Moment hierarchy for the transverse-field Ising ferromagnet on the pendant-spin lonsdaleite lattice, J = (−1, −1, −1), h = 2

Spins 1/2 with Pauli matrices X, Y, Z sit on the infinite lonsdaleite lattice with one extra site hanging from every site. Its 3D cell has eight sites (A1 to A4, B1 to B4), and A2(−1,0,0) is A2 shifted by (−1,0,0) cells. Each cell's twelve bonds form three symmetry classes:
class 1, J₁ = −1: A1–A2, A1–A2(−1,0,0), A1–A2(0,1,0), A3–A4, A3–A4(−1,0,0), A3–A4(0,1,0) (making sheets)
class 2, J₂ = −1: A1–A3, A2–A4(0,0,−1) (making dimers)
class 3, J₃ = −1: A1–B1, A2–B3, A3–B4, A4–B2 (to the pendant sites, making dimers)
H = Σ J ZᵢZⱼ − h Σ Xᵢ counts each bond once, with h = 2. Bound the ground-state energy per site, e.

Bounds and proved ranges are rounded outwards (lower ends down, upper ends up). Gaps and percentages come from the printed numbers.

Let z₁, z₂, z₃ be the means of ⟨ZZ⟩ over each class and x(A), x(B) those of ⟨X⟩ over each letter's sites. Then e = −0.75 z₁ − 0.25 z₂ − 0.5 z₃ − x(A) − x(B). Squares give a first bound. Products are symmetrized, so that anticommuting strings cancel, and a string outside H is bounded by ±1.
Call A1 site 0 and A2, A2(−1,0,0), A2(0,1,0), A3, B1 sites 1 to 5, with T₁ = Z₀Z₁+Z₀Z₂+Z₀Z₃, T₂ = Z₀Z₄, T₃ = Z₀Z₅ and T₄ = X₀. For V = −1.41 + 0.25 T₁ + 0.26 T₂ + T₄,
  0 ≤ V² = 1.9881 − 0.705 T₁ − 0.7332 T₂ − 2.82 T₄ + 0.0625 T₁² + 0.13 T₁T₂ + 0.5 T₁T₄ + 0.0676 T₂² + 0.52 T₂T₄ + T₄².
On average T₁ = 3z₁, T₂ = z₂, T₄ = x(A), T₁² ≤ 9, T₁T₂ ≤ 3, T₁T₄ = 0, T₂² = 1, T₂T₄ = 0 and T₄² = 1, so −2.115 z₁ − 0.7332 z₂ − 2.82 x(A) ≥ −4.0082.
Call B1 site 0 and A1 site 1, with T₁ = Z₀Z₁ and T₂ = X₀. For V = −1.12 + 0.5 T₁ + T₂,
  0 ≤ V² = 1.2544 − 1.12 T₁ − 2.24 T₂ + 0.25 T₁² + T₁T₂ + T₂².
On average T₁ = z₃, T₂ = x(B), T₁² = 1, T₁T₂ = 0 and T₂² = 1, so −1.12 z₃ − 2.24 x(B) ≥ −2.5044.
Multiplying by 0.3546 and 25/56 and adding gives e ≥ −2.53935 + R, with the remainder R = −0.00003 z₁ + 0.01 z₂ − 0.00003 x(A) (rounded away from zero). Since z₁ ≤ 1, z₂ ≥ −1 and x(A) ≤ 1, R ≥ −0.01006. So e ≥ −2.5495.

Any state bounds e from above. These repeat a unit along the given cell vectors, perhaps with commuting or disjoint gates on top, so that interval arithmetic can evaluate them on the infinite lattice.
optimized unit | repeated by | e ≤
eight unentangled spins | (1,0,0) (0,1,0) (0,0,1) | −2.3426
eight spins with 12 commuting gates exp(−iθSᶻSᶻ), one a bond, in local axes | (1,0,0) (0,1,0) (0,0,1) | −2.3534
one 16-site cluster | (1,2,0) (1,0,0) (0,0,1) | −2.3519
one 16-site cluster joined by two 4-site gates | (1,2,0) (1,1,−1) (1,0,0) | −2.3534

The matrix ⟨P†Q⟩ over any list of operators is positive semidefinite in every state. A ground state averaged over symmetries keeps its energy, so entries can be equated under translations and 24 point operations, and many vanish or coincide by spin symmetries and time reversal. Optimizing over the remaining entries, or moments, is a semidefinite program, whose dual certificate is verified in interval arithmetic. Lists are centred on A1 and B1, with 1 included, and reach is the sum of an operator's sites' distances from the centre, in bonds. For example, with A1, A2, A3, B1 as sites 0 to 3, the matrix's real part includes
P \ Q | Z₀ | Z₁ | Z₂ | Z₃ | iY₀
Z₀ | 1 | z₁ | z₂ | z₃ | x(A)
Z₁ | z₁ | 1 | ⟨Z₁Z₂⟩ | ⟨Z₁Z₃⟩ | 0
Z₂ | z₂ | ⟨Z₁Z₂⟩ | 1 | ⟨Z₂Z₃⟩ | 0
Z₃ | z₃ | ⟨Z₁Z₃⟩ | ⟨Z₂Z₃⟩ | 1 | 0
iY₀ | x(A) | 0 | 0 | 0 | 1

rung | operators added (how many at each centre) | moments | e ≥ | relative gap to −2.3534 | uncertified z₁, z₂, z₃, x(A), x(B) | seconds
1 | X, Y, Z to reach 1 (18+6); H's own bond strings to reach 1 (5+1) | 30 | −2.4135 | 2.6% | 0.73, 0.73, 0.41, 0.56, 0.91 | <0.1
2 | X, Y, Z to reach 2 (66+18); H's own bond strings to reach 3 (21+5) | 180 | −2.3838 | 1.3% | 0.75, 0.75, 0.41, 0.52, 0.91 | 0.1
3 | other Pauli strings on bonds to reach 1 (40+8) | 319 | −2.3641 | 0.45% | 0.75, 0.75, 0.38, 0.51, 0.92 | 0.2
4 | products of spins two steps apart to reach 2 (234+36) | 1398 | −2.3587 | 0.23% | 0.76, 0.76, 0.38, 0.50, 0.92 | 3
5 | X, Y, Z to reach 3 (177+66); three-spin products to reach 2 (270+0) | 4142 | −2.3563 | 0.12% | 0.76, 0.76, 0.38, 0.49, 0.92 | 38
Three-spin products live on connected triples.

Starting from rung 4's −2.3587, each group of operators is either dropped or extended by one shell, and the extensions' gains were used to choose rung 5:
operators | e ≥ if dropped | next reach (how many) | moments | e ≥ if extended
X, Y, Z | −2.3595 | 3 (177+66) | 2548 | −2.3572
H's own bond strings | −2.3594 | 5 (69+21) | 2018 | −2.3587
other Pauli strings on bonds | −2.3599 | 3 (168+40) | 2888 | −2.3572
products of spins two steps apart | −2.3641 | not run | – | –
three-spin products | absent | 2 (270+0) | 1617 | −2.3573
Dropping products of spins two steps apart costs most, 0.0054 or 102% of that rung's gap. Adding other Pauli strings on bonds gained 0.0197 at first, but only 0.0012 of that is lost by dropping them now.

Rung 5 raises the −2.5495 worked out above to −2.3563, with a separate certificate that isn't printed. So −2.3563 ≤ e ≤ −2.3534, which is 0.0108 to 0.0137 below the unentangled state's −2.3426. Quantum Monte Carlo on 1152 sites at temperature 1/10 gives an uncertified −2.3540 ± 0.0006. Minimizing and maximizing a mean under rung 4 and e ≤ −2.3534 bounds it too.
symmetry-averaged mean | rung 5, uncertified | best trial state | proved range
z₁ | 0.761 | 0.771 | 0.675 to 0.824
z₂ | 0.761 | 0.766 | 0.670 to 0.826
z₃ | 0.380 | 0.381 | not run
x(A) | 0.488 | 0.478 | not run
x(B) | 0.916 | 0.916 | 0.873 to 0.952
ZZ on A1–B3 (2 steps) | 0.342 | not run | 0.252 to 0.426
ZZ on A1–B4 (2 steps) | 0.342 | not run | 0.247 to 0.429
ZZ on A1–A3(0,0,−1) (3 steps) | 0.752 | not run | 0.634 to 0.829
ZZ on A1–A3(1,0,0) (3 steps) | 0.751 | not run | not run
ZZ on A1–B4(0,0,−1) (4 steps) | 0.340 | not run | not run

At other values of h, rung 4 and a state with commuting gates, its repeating unit and angles chosen afresh for each row, give these bounds, beside some of the rung's uncertified means:
h | e ≥ | e ≤ | relative gap | x(A) | x(B) | ZZ on A1–B3
0.5 | −1.5720 | −1.5719 | 0.0064% | 0.10 | 0.45 | 0.89
1 | −1.7619 | −1.7615 | 0.023% | 0.22 | 0.72 | 0.68
1.5 | −2.0312 | −2.0294 | 0.089% | 0.35 | 0.85 | 0.49
2.5 | −2.7364 | −2.7244 | 0.44% | 0.65 | 0.95 | 0.22
3 | −3.1606 | −3.1399 | 0.66% | 0.81 | 0.98 | 0.12
4 | −4.1011 | −4.0901 | 0.27% | 0.94 | 0.99 | 0.03